Closing an energy window from both sides: 6 electrons in 7 orbitals of the pentadienyl cation with its C3–C4 bond stretched to 1.80 Å

The pentadienyl cation (C₅H₇⁺, SMILES C=C[CH+]C=C, with its heavy atoms numbered from the left), with its C3–C4 bond stretched from 1.40 to 1.80 Å. Bond lengths in Å: C1–C2, C4–C5 1.36; C2–C3 1.40. We keep 6 electrons in 7 localized RHF/6-31G orbitals, and freeze the other 30. Filled in the mean field: 1 = σ(C3–C4), 2 = π(C1–C2–C3), 3 = π(C4–C5). Empty: 4 = π*(C1–C2), 5 = π*(C4–C5), 6 = π*(C2–C3), 7 = σ*(C3–C4).

H = Σ h_pq E_pq + ½ Σ (pq|rs)(E_pq E_rs − δ_qr E_ps), where E_pq = a_p†a_q + b_p†b_q, and a and b annihilate up and down electrons. Our bounds are for this finite model, defined by these rounded integrals, with h_pq = h_qp, (pq|rs) = (qp|rs) = (rs|pq) and all others zero. Repulsion integrals under 10 were replaced by their mean field. All energies are in millihartree.
h11 = −2633, h22 = −1895, h33 = −1998, h44 = −1398, h55 = −1663, h66 = −1980, h77 = −2050, h17 = 9, h23 = −75, h24 = 177, h25 = −7, h26 = 180, h34 = 5, h35 = −234, h36 = 36, h45 = 12, h46 = −63, h56 = −8
(11|11) = 606, (11|22) = 263, (11|33) = 347, (11|44) = 199, (11|55) = 330, (11|66) = 436, (11|77) = 572, (22|22) = 413, (22|33) = 165, (22|44) = 408, (22|55) = 152, (22|66) = 356, (22|77) = 250, (33|33) = 429, (33|44) = 137, (33|55) = 446, (33|66) = 241, (33|77) = 385, (44|44) = 513, (44|55) = 128, (44|66) = 280, (44|77) = 192, (55|55) = 501, (55|66) = 220, (55|77) = 376, (66|66) = 520, (66|77) = 412, (77|77) = 601
(13|13) = 18, (15|15) = 13, (16|16) = 31, (17|17) = 156, (24|24) = 108, (26|26) = 79, (35|35) = 133, (36|36) = 23, (37|37) = 15, (46|46) = 23, (57|57) = 16, (67|67) = 23
(11|17) = 28, (11|23) = 23, (11|24) = −47, (11|26) = −85, (11|35) = 89, (11|36) = −19, (11|56) = 17, (22|17) = 53, (22|24) = −37, (22|25) = −14, (22|26) = 46, (22|34) = −13, (22|35) = 25, (22|36) = −34, (22|46) = −31, (33|17) = −77, (33|24) = −23, (33|25) = 11, (33|26) = −34, (33|34) = 21, (33|35) = 21, (33|36) = 45, (33|56) = 16, (44|17) = 33, (44|24) = 54, (44|25) = −15, (44|26) = 76, (44|34) = −23, (44|35) = 18, (44|36) = −25, (55|17) = −86, (55|24) = −21, (55|25) = 14, (55|26) = −30, (55|34) = 23, (55|35) = −23, (55|36) = 52, (55|56) = 10, (66|17) = 110, (66|23) = 25, (66|24) = −67, (66|26) = −76, (66|35) = 41, (66|36) = −54, (77|17) = −26, (77|23) = 18, (77|24) = −43, (77|26) = −77, (77|34) = 12, (77|35) = 105, (77|56) = 27
(12|16) = −13, (12|67) = −11, (13|15) = 14, (13|16) = −11, (13|37) = −12, (13|57) = −14, (13|67) = −12, (15|37) = −12, (15|57) = −14, (16|67) = 25, (17|23) = 10, (17|24) = −12, (17|26) = −31, (17|35) = −37, (17|36) = −43, (17|56) = −15, (23|26) = −13, (24|46) = 40, (26|36) = 12, (26|46) = −24, (35|45) = 11, (35|56) = 28, (37|57) = 14

We want a narrow window on the energy E of the lowest singlet. Is the lower bound or the trial state more at fault? The variational 2-RDM (two-electron reduced density matrix) lower bound, or bootstrap, is a semidefinite program. Its unknowns are the one- and two-body moments (expectation values), and it minimizes ⟨H⟩ under conditions that the true state meets. The moments that it finds, the minimizer, need not be those of any state. They can be taken real, and averaged over spin rotations and the changes of orbitals' signs that leave H unchanged. We start with the sum rules ⟨N⟩ = 6, ⟨E_pq N⟩ = 6⟨E_pq⟩ and ⟨S²⟩ = 0, and with ⟨O†O⟩ ≥ 0 for every O that removes two electrons (the P condition), adds two (Q) or moves one (G). At each step we try further conditions, going on to larger ones, up to a limit, if none gains much. We shortlist them by their results, and from that list keep the cheapest that gains at least three quarters as much as the best. We then try some larger trial states, and take the smallest that would gain more than that condition did. As if full CI were out of reach, we allow at most 416 coefficients.

For orbital 1, say, α1 = a1†a1, β1 = b1†b1, α1′ = 1 − α1, n1 = E11, m1 = 2 − n1, S1 is its spin, and z1, s1 and d1 project on zero, single and double occupation. A configuration lists the number of electrons in each orbital. The upper bound comes from a cheap configuration-interaction (CI) trial state, here CI in the configurations 2220000, 2200200, 0220002, 2022000, 2020020, 1210011, 1210101 and 1120011, at −8614.085. Its main configurations, with their weights rounded down, are 2220000 92.5%, 2200200 3.2%, 2022000 1.6%, 0220002 1.1%, 2020020 0.62%, 1210011 0.43%. We start from the minimizer's likeliest configuration, and add others, now and later, in order of their gains in perturbation theory. Numbers are computed in floating point unless they are called proved. Proved bounds are rounded outwards. Unproved energies and gains can be off by 1 in their last digit, as we round them so that they add up. Working uses the printed numbers, an expectation value given without working uses the unrounded moments, and a 0 may be a small number rounded.

Step 1. P, Q and G give −8635.089, which leaves a gap of 21.004. We show a few of the moments, rounded, in units of 10⁻⁴. We mostly pick ones that differ a lot from the trial state's, or that a test below depends on.
moment | meaning | trial state | minimizer
n6 | electrons in π*(C2–C3) | 185 | 663
z1 | σ(C3–C4) empty | 113 | 205
m2m3 | holes in π(C1–C2–C3) times holes in π(C4–C5) | 0 | 868
m2n4 | holes in π(C1–C2–C3) times electrons in π*(C1–C2) | 651 | 1108
m2n6 | holes in π(C1–C2–C3) times electrons in π*(C2–C3) | 266 | 917
S1·S7 | spin correlation of σ(C3–C4) and σ*(C3–C4) | −48 | −112
E62² | a pair from π(C1–C2–C3) to π*(C2–C3) | −1522 | −2408
Against the trial state, the minimizer changes the terms of H that move no electrons by +48.50. Among the others, it saves most on moving a pair from π(C1–C2–C3) to π*(C2–C3) (−7.00), then an electron from σ(C3–C4) to σ*(C3–C4) (−6.17), then a pair from π(C1–C2–C3) to π*(C1–C2) (−5.89).
With K = n4 + n5 + n6 + n7 electrons excited, ⟨K(K − 1)⟩/⟨K⟩ would be 1 for double excitations alone. It is 1.00 in the trial state and 2.19 in the minimizer, whose excitations come in larger bunches.

Erdahl's T1 condition is ⟨O†O + OO†⟩ ≥ 0 for any sum O of products of three annihilators. The three-body terms cancel. T2 is like T1, but for products of a creator followed by two annihilators. The negative eigenvalues of the whole T1 matrix, over spin orbitals, add up to −3113 in those units, with most weight on products of the orbitals 246 (14%), 157 (7%), 135 (6%) and 167 (6%). Those of T2 add up to −18411, led by 5†36 (2%), 6†35 (2%), 5†35 (2%) and 7†17 (2%).

To find the numbered tests, we scan thousands of simple inequalities at the minimizer, and pick a few that it breaks, favouring short ones with a large estimated gain.

(1) The spin of σ(C3–C4) can't pair fully with π(C4–C5) and σ*(C3–C4) at once. They have spin j ≤ 1, and its product with a spin ½ is at least −(j + 1)/2. So S1·(S3 + S7) ≥ −s1.
⟨s1 + S1·S3 + S1·S7⟩ = 147 + (−73) + (−112) = −38, which is impossible. The trial state gives 17.1. Mixing in 38/55.1 ≈ 69% of the trial state would repair it, so alone it can close at most that much of the gap.

(2) An odd number of electrons in π(C1–C2–C3), π*(C1–C2) and π*(C2–C3) leaves a net spin. With Y = m2 − n4 − n6 + 1 and T = S2 + S4 + S6, Y + 2Tz is odd, so its square is at least 1, and averaging over rotations gives 3Y² + 4T² ≥ 3.
⟨Y²⟩ = ⟨1 + 3 m2 − n4 − n6 + 2 z2 + 2 d4 + 2 d6 − 2 m2n4 − 2 m2n6 + 2 n4n6⟩ = 10000 + 3(860) − 643 − 663 + 2(403) + 2(257) + 2(239) − 2(1108) − 2(917) + 2(222) = 9466
⟨T²⟩ = ⟨¾ s2 + ¾ s4 + ¾ s6 + 2 S2·S4 + 2 S2·S6 + 2 S4·S6⟩ = ¾(53) + ¾(129) + ¾(186) + 2(−12) + 2(−24) + 2(0) = 204
⟨3Y² + 4T² − 3⟩ = 3(9466) + 4(204) − 30000 = −786, which is impossible. The trial state gives 1.8.

T2′ extends T2 by letting each of its two squares add its own single annihilators, on any of the same orbitals, to O. Braces limit O to some orbitals. Three sets in braces give the orbitals for each of O's three factors. Doublet or quartet limits O to that spin. We can ask that a few orbitals have a positive reduced density matrix, with only the electron numbers and spins that the other orbitals can complete. Its higher moments are new unknowns, shared with any other condition on those orbitals.
A condition's cost is its number of Lagrange multipliers: one for an equation or inequality, and r(r + 1)/2 for each spin block with r rows, which makes 3724 for P, Q and G. Its least eigenvalue is that of its matrix at the current minimizer, in the moments' units, with a row for each distinct product of operators. Its gain is the rise in the bound when we add it and solve again. A density matrix has a row for each allowed state. Higher moments are chosen to make the least eigenvalue as large as possible, even where kept conditions share them.
To search for good orbitals for a type of condition, we estimate the gains of many choices, solve with up to three of the most promising, and list the best. Other candidates may just take the orbitals of a numbered test. In all we solve with 13 conditions, and list 6.
condition | cost | least eigenvalue | gain
(1) alone | 1 | – | 0.079
density matrix of {2,4,6} | 105 | −5.0 | 2.138
T2 on {1,2,3,4,6}†{1}{5,7} | 265 | −43 | 0.578
quartet T2 on {1,3,5,7} | 300 | −63 | 1.277
T2′ on {1,7}†{1,7}{3,5,6} | 673 | −83 | 1.290
density matrix of {2,3,4,6} | 902 | −3.7 | 4.209
We keep the density matrix of {2,3,4,6}, and the gap falls to 16.795.

We can also lower the upper bound. The trial state has 11 coefficients, one for each spin-adapted configuration, and we try some with more.
trial state | coefficients | fall in energy
the same CI with 0200202, 2002200, 0220020, 2021010, 0022002, 2000220, 2121000 and 1121001 added | 20 | 5.154
multireference CISD (up to two electrons moved from 2220000 or 2200200) | 148 | 7.447
multireference CISD (up to two electrons moved from 2220000, 2200200 or 2022000) | 202 | 8.528
CI with at most two singly occupied orbitals | 245 | −0.896
We move to the same CI with 0200202, 2002200, 0220020, 2021010, 0022002, 2000220, 2121000 and 1121001 added, at −8619.239, and the gap falls to 11.641.

Step 2.
moment | meaning | trial state | minimizer
n6 | electrons in π*(C2–C3) | 224 | 483
m1m3 | holes in σ(C3–C4) times holes in π(C4–C5) | 87 | 406
m1n6 | holes in σ(C3–C4) times electrons in π*(C2–C3) | 87 | 385
m1n7 | holes in σ(C3–C4) times electrons in σ*(C3–C4) | 582 | 801
E71E63 | electrons from σ(C3–C4) to σ*(C3–C4) and from π(C4–C5) to π*(C2–C3) | 1244 | 1773
⟨K(K − 1)⟩/⟨K⟩ is 1.61, against 1.07 in the trial state.

The negative eigenvalues of T1 add up to −1976, led by 167 (10%), 357 (9%), 235 (9%) and 157 (7%). Those of T2 add up to −10136, led by 1†17 (3%), 6†35 (3%), 2†17 (3%) and 7†17 (2%).

(3) This tests the amplitude for moving a pair from π(C1–C2–C3) to π*(C2–C3) with the T1 operators u = a1a7b7, v = a1a6b6 and w = a1a2b2, writing (u,v) for ⟨u†v + vu†⟩.
(u,u) = ⟨α1α7β7 + α1′α7′β7′⟩ = ⟨½ m1 + d7 − ½ m1n7⟩ = ½(489) + 157 − ½(801) = 1
(v,v) = ⟨α1α6β6 + α1′α6′β6′⟩ = ⟨½ m1 + d6 − ½ m1n6⟩ = ½(489) + 170 − ½(385) = 222
(w,w) = ⟨α1α2β2 + α1′α2′β2′⟩ = ⟨1 − ½ m1 − m2 + z2 + ½ m1m2⟩ = 10000 − ½(489) − 836 + 376 + ½(305) = 9448
(u,v) = ⟨a7†b7†b6a6⟩ = ⟨½ E76²⟩ = ½(121) = 60.5
(u,w) = ⟨a7†b7†b2a2⟩ = ⟨½ E72²⟩ = ½(273) = 136.5
(v,w) = ⟨a6†b6†b2a2⟩ = ⟨½ E62²⟩ = ½(−2124) = −1062
For O = 16u − 8v − w, (O,O) = 256(1) + 64(222) + 9448 − 256(60.5) − 32(136.5) + 16(−1062) = −12936, which is impossible. The trial state gives 4231.

(4) An odd number of electrons in σ(C3–C4), π*(C2–C3) and σ*(C3–C4) leaves a net spin. With Y = m1 − n6 − n7 + 1 and T = S1 − S6 + S7, Y + 2Tz is odd, so 3Y² + 4T² ≥ 3.
⟨Y²⟩ = ⟨1 + 3 m1 − n6 − n7 + 2 z1 + 2 d6 + 2 d7 − 2 m1n6 − 2 m1n7 + 2 n6n7⟩ = 10000 + 3(489) − 483 − 464 + 2(190) + 2(170) + 2(157) − 2(385) − 2(801) + 2(255) = 9692
⟨T²⟩ = ⟨¾ s1 + ¾ s6 + ¾ s7 − 2 S1·S6 + 2 S1·S7 − 2 S6·S7⟩ = ¾(108) + ¾(144) + ¾(150) − 2(27) + 2(−90) − 2(−24) = 115.5
⟨3Y² + 4T² − 3⟩ = 3(9692) + 4(115.5) − 30000 = −462, which is impossible. The trial state gives 110. So alone it can close at most 462/572 ≈ 81% of the gap.

We solve with 23 conditions, and list 9. From a long list like this one we also drop some at random, but never the best of all.
condition | cost | least eigenvalue | gain
(4) alone | 1 | – | 0.153
(3) with any coefficients | 6 | −41 | 0.363
density matrix of {2,4,6} | 105 | 0.08 | 0.000
quartet T2 on {1,3,5,7} | 300 | −47 | 1.503
T1 on {1,5,7}{1,3,5,6}{3,5,6,7} | 796 | −60 | 2.419
density matrix of {1,2,6,7} | 902 | −1.5 | 1.153
T1 on {1,2,3,5,6,7} | 2695 | −68 | 3.594
T2′ on {1,3,5,7} | 2928 | −96 | 1.726
T2 on {1,3,5,6,7}†{1,3,7}{1,5,7} | 2950 | −75 | 2.134
The last addition has cut the gain of the density matrix of {2,4,6} from 2.138 to 0.000. We keep T1 on {1,2,3,5,6,7}, and the gap falls to 8.047.

trial state | coefficients | fall in energy
the same CI with 2200110 and 0020022 added | 22 | 0.545
the same CI with 2200110, 0020022, 2200020, 2210100, 2110020, 1012011, 1020021 and 1100211 added | 30 | 1.784
CI with no singly occupied orbital (DOCI) | 35 | −9.823
CISD (up to two electrons moved from 2220000) | 91 | −0.912
The condition gained more, so the trial state stays.

Step 3.
moment | meaning | trial state | minimizer
m3 | holes in π(C4–C5) | 804 | 1048
n6 | electrons in π*(C2–C3) | 224 | 445
m2n4 | holes in π(C1–C2–C3) times electrons in π*(C1–C2) | 890 | 997
m2n6 | holes in π(C1–C2–C3) times electrons in π*(C2–C3) | 318 | 559
E71 | an electron from σ(C3–C4) to σ*(C3–C4) | 9 | −328
Against the trial state, the minimizer changes the terms of H that move no electrons by +21.71. Among the others, it saves most on moving an electron from σ(C3–C4) to σ*(C3–C4) (−4.01), then a pair from π(C1–C2–C3) to π*(C2–C3) (−3.17), then two electrons from σ(C3–C4) and π(C4–C5) to π*(C2–C3) and σ*(C3–C4) (−3.05).
⟨K(K − 1)⟩/⟨K⟩ is 1.38, against 1.07 in the trial state.

The negative eigenvalues of T1 add up to −464, led by 135 (13%), 246 (9%), 357 (8%) and 124 (7%). Those of T2 add up to −3265, led by 7†17 (4%), 6†35 (3%), 5†35 (3%) and 7†24 (3%).

(5) This tests the amplitude for moving an electron from π*(C4–C5) to π*(C2–C3) with the T1 operators u = a2a4a6 and v = a2a4a5.
(u,u) = ⟨α2α4α6 + α2′α4′α6′⟩ = ⟨½ m2 − ¼ m2n4 − ¼ m2n6 + ¼ n4n6 + ⅓ S2·S4 + ⅓ S2·S6 + ⅓ S4·S6⟩ = ½(791) − ¼(997) − ¼(559) + ¼(56) + ⅓(−13) + ⅓(−24) + ⅓(−20) = 1.5
(v,v) = ⟨α2α4α5 + α2′α4′α5′⟩ = ⟨½ m2 − ¼ m2n4 − ¼ m2n5 + ¼ n4n5 + ⅓ S2·S4 + ⅓ S2·S5 + ⅓ S4·S5⟩ = ½(791) − ¼(997) − ¼(121) + ¼(59) + ⅓(−13) + ⅓(−4) + ⅓(−20) ≈ 118
(u,v) = ⟨−a6†a5α2′ + a6†a5α4⟩ = ⟨−⅙ E65m2 + ⅙ E65n4 − ⅙ E62E25 − ⅙ E45E64⟩ = −⅙(−113) + ⅙(−25) − ⅙(−49) − ⅙(−29) ≈ 27.7
For O = 5u − v, (O,O) = 25(1.5) + 118 − 10(27.7) = −121.5, which is impossible. The trial state gives 84. So alone it can close at most 121.5/205.5 ≈ 59% of the gap.

We solve with 22 conditions, and list 9.
condition | cost | least eigenvalue | gain
(5) alone | 1 | – | 0.045
T1 on {2,4,5,6} | 220 | −9.4 | 0.101
T1 on {1,5,7}{1,3,5,6}{3,5,6,7} | 796 | 0.13 | 0.000
density matrix of {2,3,5,6} | 902 | −0.68 | 0.533
T1 on {2,3,4,5,6,7} | 2695 | −16 | 0.292
T2′ on {1,2,3,5,6,7}†{1,7}{1,3,5,6,7} | 6789 | −26 | 0.598
all of T1 | 6958 | −26 | 0.733
quartet T2 on {1,2,3,4,5,6}†{1,3,4,5,6,7}{2,3,4,5,6,7} | 8001 | −29 | 0.900
T2′ on {1,3,5,6,7}†{1,2,3,7}{1,2,3,5,6,7} | 17363 | −35 | 1.097
We keep quartet T2 on {1,2,3,4,5,6}†{1,3,4,5,6,7}{2,3,4,5,6,7}, and the gap falls to 7.147.

trial state | coefficients | fall in energy
the same CI with 2200110 and 0020022 added | 22 | 0.545
the same CI with 2200110, 0020022, 2200020 and 2210100 added | 24 | 1.091
multireference CISD (up to two electrons moved from 2220000 or 2200200) | 148 | 2.293
multireference CISD (up to two electrons moved from 2220000, 2200200 or 2022000) | 202 | 3.374
We move to the same CI with 2200110, 0020022, 2200020 and 2210100 added, at −8620.330, and the gap falls to 6.056.

Step 4.
moment | meaning | trial state | minimizer
m2 | holes in π(C1–C2–C3) | 627 | 771
m3 | holes in π(C4–C5) | 849 | 1030
n6 | electrons in π*(C2–C3) | 241 | 423
E71 | an electron from σ(C3–C4) to σ*(C3–C4) | −2 | −306
E71E63 | electrons from σ(C3–C4) to σ*(C3–C4) and from π(C4–C5) to π*(C2–C3) | 1226 | 1579
⟨K(K − 1)⟩/⟨K⟩ is 1.27, against 1.07 in the trial state.

The negative eigenvalues of T1 add up to −120, led by 246 (18%), 224 (14%), 357 (12%) and 135 (8%). Those of T2 add up to −499, led by 7†17 (10%), 5†35 (6%), 1†17 (4%) and 6†35 (3%).

Three-positivity is ⟨O†O⟩ ≥ 0 for every O with terms of degree one and three, with the three-body moments as new unknowns.
We solve with 6 conditions, and list 5.
condition | cost | least eigenvalue | gain
density matrix of {2,3,5,6} | 902 | −0.22 | 0.233
all of T1 | 6958 | −11 | 0.305
quartet T2 | 10878 | −4.0 | 0.077
T2′ on {1,3,5,6,7}†{1,2,3,7}{1,2,3,5,6,7} | 17363 | −30 | 0.499
three-positivity on {1,3,5,6,7} | 21330 | −9.2 | 0.442
We keep T2′ on {1,3,5,6,7}†{1,2,3,7}{1,2,3,5,6,7}, and the gap falls to 5.557.

trial state | coefficients | fall in energy
the same CI with 2110020 and 1200111 added | 27 | 0.433
the same CI with 2110020, 1200111, 1012011 and 1020021 added | 30 | 0.772
the same CI with 2110020, 1200111, 1012011, 1020021, 1220001, 1200021, 1100211 and 2120010 added | 35 | 1.429
multireference CISD (up to two electrons moved from 2220000 or 2200200) | 148 | 1.202
We move to the same CI with 2110020, 1200111, 1012011 and 1020021 added, at −8621.102, and the gap falls to 4.785.

Step 5.
moment | meaning | trial state | minimizer
m2 | holes in π(C1–C2–C3) | 643 | 768
m3 | holes in π(C4–C5) | 868 | 1014
n6 | electrons in π*(C2–C3) | 261 | 411
E71 | an electron from σ(C3–C4) to σ*(C3–C4) | −18 | −321
E71E63 | electrons from σ(C3–C4) to σ*(C3–C4) and from π(C4–C5) to π*(C2–C3) | 1272 | 1557
Against the trial state, the minimizer changes the terms of H that move no electrons by +14.23. Among the others, it saves most on moving an electron from σ(C3–C4) to σ*(C3–C4) (−3.20), then two electrons from σ(C3–C4) and π(C4–C5) to π*(C2–C3) and σ*(C3–C4) (−2.45), then a pair from π(C1–C2–C3) to π*(C2–C3) (−1.83).

The negative eigenvalues of T1 add up to −78, led by 135 (27%), 224 (14%), 246 (14%) and 335 (10%). Those of T2 add up to −289, led by 7†17 (7%), 5†35 (6%), 6†35 (6%) and 1†17 (4%).

condition | cost | least eigenvalue | gain
all of T1 | 6958 | −7.4 | 0.216
T2′ on {2,3,4,5,6} | 10455 | −15 | 0.207
quartet T2 | 10878 | −1.9 | 0.031
three-positivity on {2,3,4,5,6} | 21330 | −11 | 0.517
three-positivity on {1,3,5,6,7} | 21330 | −3.5 | 0.162
We keep three-positivity on {2,3,4,5,6}, and the gap falls to 4.268.

trial state | coefficients | fall in energy
the same CI with 1220001 and 1200021 added | 32 | 0.361
CI with a fixed number of electrons in each group of orbitals (2 in {1,7}, 2 in {2,4}, 2 in {3,5}, 0 in {6}) | 37 | −15.372
the same CI with 1220001, 1200021, 1100211, 2120010, 2210010, 2200002, 0210102 and 1012101 added | 40 | 1.056
multireference CISD (up to two electrons moved from 2220000, 2200200 or 2022000) | 202 | 1.511
We move to the same CI with 1220001, 1200021, 1100211, 2120010, 2210010, 2200002, 0210102 and 1012101 added, at −8622.158, and the gap falls to 3.212.

We stop here, at our limit of five steps.

These five additions cost 50291. Leaving out each addition in turn would lose 0.029, 0.090, 0.130, 0.431 and 0.517. For comparison, with the last trial state, P, Q and G would leave 5.348 with all of T1 at a cost of 6958, or 2.353 with all of T2′ at a cost of 74781.

For the conditions that we kept, the Lagrange multipliers write H as a constant plus terms with nonnegative expectation values (a sum-of-squares certificate, too long to print). Rounding them and the trial state, checking in exact arithmetic and rounding the result outwards proves −8625.371 ≤ E ≤ −8622.158.
Evaluating the certificate in the trial state shows where the remaining gap is, rounded so as to add up: 0.133 in P, 0.061 in Q, 1.001 in G, 0.167 in the density matrix of {2,3,4,6}, 0.070 in T1 on {1,2,3,5,6,7}, 0.314 in quartet T2 on {1,2,3,4,5,6}†{1,3,4,5,6,7}{2,3,4,5,6,7}, 0.516 in T2′ on {1,3,5,6,7}†{1,2,3,7}{1,2,3,5,6,7} and 0.950 in three-positivity on {2,3,4,5,6}. Full CI, which is affordable here, gives −8623.937, so 1.779 of the gap is the trial state's own error.